Ground-state bootstrap of an anharmonic well in a magnetic field

A spinless particle of unit mass and charge moves in ℝ², with ħ = 1, in a uniform field B = 2 across the plane. H = ½(p − A)² + V, with A = ½B(−y, x) and
  V = −(x² + y²) + (x² + y²)² − 0.25x²y² + (x³ − 3xy²).
Bound the ground energy E₀ on both sides.

Bounds, including those on V and trial energies, are rounded outwards (lower ones down, upper ones up). Widths, growth factors and percentages come from the printed numbers, and keep two significant digits.

Expanded,
  H = 0.5p_x² + 0.5p_y² − xp_y + yp_x + x⁴ + 1.75x²y² + y⁴ + x³ − 3xy² − 0.5x² − 0.5y².
Means are averaged over the symmetry y → −y with complex conjugation. The equations of motion are
  i[H, x] = p_x + y
  i[H, y] = p_y − x
  i[H, p_x] = p_y − 4x³ − 3.5xy² − 3x² + 3y² + x
  i[H, p_y] = −p_x − 3.5x²y − 4y³ + 6xy + y
and stationarity gives
  O = y: ⟨p_y⟩ − ⟨x⟩ = 0
  O = p_x: ⟨p_y⟩ − 4⟨x³⟩ − 3.5⟨xy²⟩ − 3⟨x²⟩ + 3⟨y²⟩ + ⟨x⟩ = 0
  O = xy: ⟨xp_y⟩ + ⟨yp_x⟩ − ⟨x²⟩ + ⟨y²⟩ = 0
  O = xp_x: ⟨p_x²⟩ + ⟨xp_y⟩ + ⟨yp_x⟩ − 4⟨x⁴⟩ − 3.5⟨x²y²⟩ − 3⟨x³⟩ + 3⟨xy²⟩ + ⟨x²⟩ = 0
  O = yp_y: ⟨p_y²⟩ − ⟨xp_y⟩ − ⟨yp_x⟩ − 3.5⟨x²y²⟩ − 4⟨y⁴⟩ + 6⟨xy²⟩ + ⟨y²⟩ = 0
No operator lowers the ground energy, so ⟨O†[H, O]⟩ ≥ 0:
  O = x − iy: −⟨xp_y⟩ + ⟨yp_x⟩ + ⟨x²⟩ + ⟨y²⟩ + 1 ≥ 0
  O = p_x + ip_y: −⟨p_x²⟩ − ⟨p_y²⟩ + 4⟨x³p_y⟩ − 3.5⟨x²yp_x⟩ + 3.5⟨xy²p_y⟩ − 4⟨y³p_x⟩ + 3⟨x²p_y⟩ + 6⟨xyp_x⟩ − 3⟨y²p_y⟩ − ⟨xp_y⟩ + ⟨yp_x⟩ + 7.75⟨x²⟩ + 7.75⟨y²⟩ − 1 ≥ 0
  O = p_x − ip_y: ⟨p_x²⟩ + ⟨p_y²⟩ − 4⟨x³p_y⟩ + 3.5⟨x²yp_x⟩ − 3.5⟨xy²p_y⟩ + 4⟨y³p_x⟩ − 3⟨x²p_y⟩ − 6⟨xyp_x⟩ + 3⟨y²p_y⟩ + ⟨xp_y⟩ − ⟨yp_x⟩ + 7.75⟨x²⟩ + 7.75⟨y²⟩ − 1 ≥ 0
  O = p_x − ix: −⟨p_x²⟩ + ⟨xp_y⟩ − ⟨yp_x⟩ − 4⟨x⁴⟩ − 3.5⟨x²y²⟩ − 3⟨x³⟩ + 3⟨xy²⟩ + 7⟨x²⟩ + 1.75⟨y²⟩ + 3⟨x⟩ ≥ 0
  O = p_y − iy: −⟨p_y²⟩ + ⟨xp_y⟩ − ⟨yp_x⟩ − 3.5⟨x²y²⟩ − 4⟨y⁴⟩ + 6⟨xy²⟩ + 1.75⟨x²⟩ + 7⟨y²⟩ − 3⟨x⟩ ≥ 0
Products of x and p are Weyl-ordered.

The lowest Landau level and V ≥ −1.195, which a sum of squares proves, give E₀ ≥ −0.195. With mixed moments, H equals 0.3 + v†Gv, where the positive pivots of G's Gaussian elimination show that it is a sum of squares:
  v = (p_y, ip_x, y², ixy, x², iy, x, 1), G = [0.5, −0.31, 0, 0.58, 0, −0.79, −0.5, 0; −0.31, 0.5, −0.32, 0, 0.32, 0.5, 0.8, 0; 0, −0.32, 1, −0.38, 0.3, −0.01, −0.56, −0.89; 0.58, 0, −0.38, 1.15, 0.38, −0.94, 0, −0.01; 0, 0.32, 0.3, 0.38, 1, 0.01, 0.5, −0.91; −0.79, 0.5, −0.01, −0.94, 0.01, 1.28, 0.81, 0; −0.5, 0.8, −0.56, 0, 0.5, 0.81, 1.32, 0.03; 0, 0, −0.89, −0.01, −0.91, 0, 0.03, 1.29], pivots ≈ 0.50, 0.31, 0.67, 0.057, 0.065, 0.0087, 0.012, 0.034
So E₀ ≥ 0.3.

By themselves, squares O†O with O above weight 2 add nothing, since their leading terms can't cancel. They count in the rows that impose both ⟨O†O⟩ ≥ 0 and ⟨O†[H, O]⟩ ≥ 0. The weights are 1 for x and y and 2 for each momentum. The table has the least and greatest ⟨H⟩ that the constraints allow, for all O up to a weight, from exactly checked semidefinite duals. The width between them is relative to E₀ − min V ≈ 2.27.

constraints | free moments | lower | upper | width | seconds
squares only | 16 | 0.37 | none | — | 0.02
both, weight 2 | 13 | 0.37 | 1.62 | 0.55 | 0.04
both, weight 3 | 27 | 1.035 | 1.32 | 0.13 | 0.1
both, weight 4 | 43 | 1.07028 | 1.103 | 0.014 | 0.4
both, weight 5 | 70 | 1.0706533 | 1.070735 | 3.6×10⁻⁵ | 2
both, weight 6 | 99 | 1.07065577 | 1.07065616 | 1.7×10⁻⁷ | 9

A trial state with 46 oscillator states a mode gives E₀ ≤ 1.07065581. With constraints left out at weight 4, each bound's distance from the opposite end of the best interval, [1.07065577, 1.07065581], grows by the factor in brackets:

restriction | lower | upper
momenta appear in no product | 0.96 (×290) | 1.53 (×14)
no product of two momenta | 1.0644 (×17) | 1.18 (×3.4)
no O above weight 2 mixes variables | 1.042 (×76) | 1.25 (×5.5)
⟨O†[H, O]⟩ ≥ 0 only to weight 3, stationarity kept | 1.041 (×79) | 1.32 (×7.7)
⟨O†O⟩ only to weight 3 | 1.051 (×52) | 1.28 (×6.5)

With ⟨H⟩ at most the trial state's energy, the constraints bound other means, beside uncertified values.

mean of | certified at weight 4 | an optimum with squares only
L = xp_y − yp_x | [0.0956, 0.1012] | 0.75
x² + y² | [0.6902, 0.6953] | 1.37
x | [0.0134, 0.0216] | 0.020
x² − y² | [−0.0140, −0.0067] | −0.0100
(x² + y²)² | [0.8817, 0.8911] | 1.89

The trial states (x + iy)ᵐ exp(−(x² + y²)/4v) have energies
  m = 0: 0.25/v − v + 7.75v² ≤ 1.221 at v = 0.28
  m = 1: 0.5/v − 1 − 2v + 23.25v² ≤ 1.943 at v = 0.24
At B = 0, weight 4 and a trial state put the ground energy in [0.75376, 0.75428], so the diamagnetic shift is in [0.316375, 0.316896]. Keeping the zero-field state adds B²⟨x² + y²⟩/8 ≈ 0.3824, which is 21% above the shift's upper bound. In other fields, at weight 4:

B | E₀ | ⟨xp_y − yp_x⟩
1 | [0.836, 0.869] | [0.039, 0.063]
3 | [1.416, 1.462] | [0.14, 0.30]
4 | [1.834, 1.886] | [0.22, 0.60]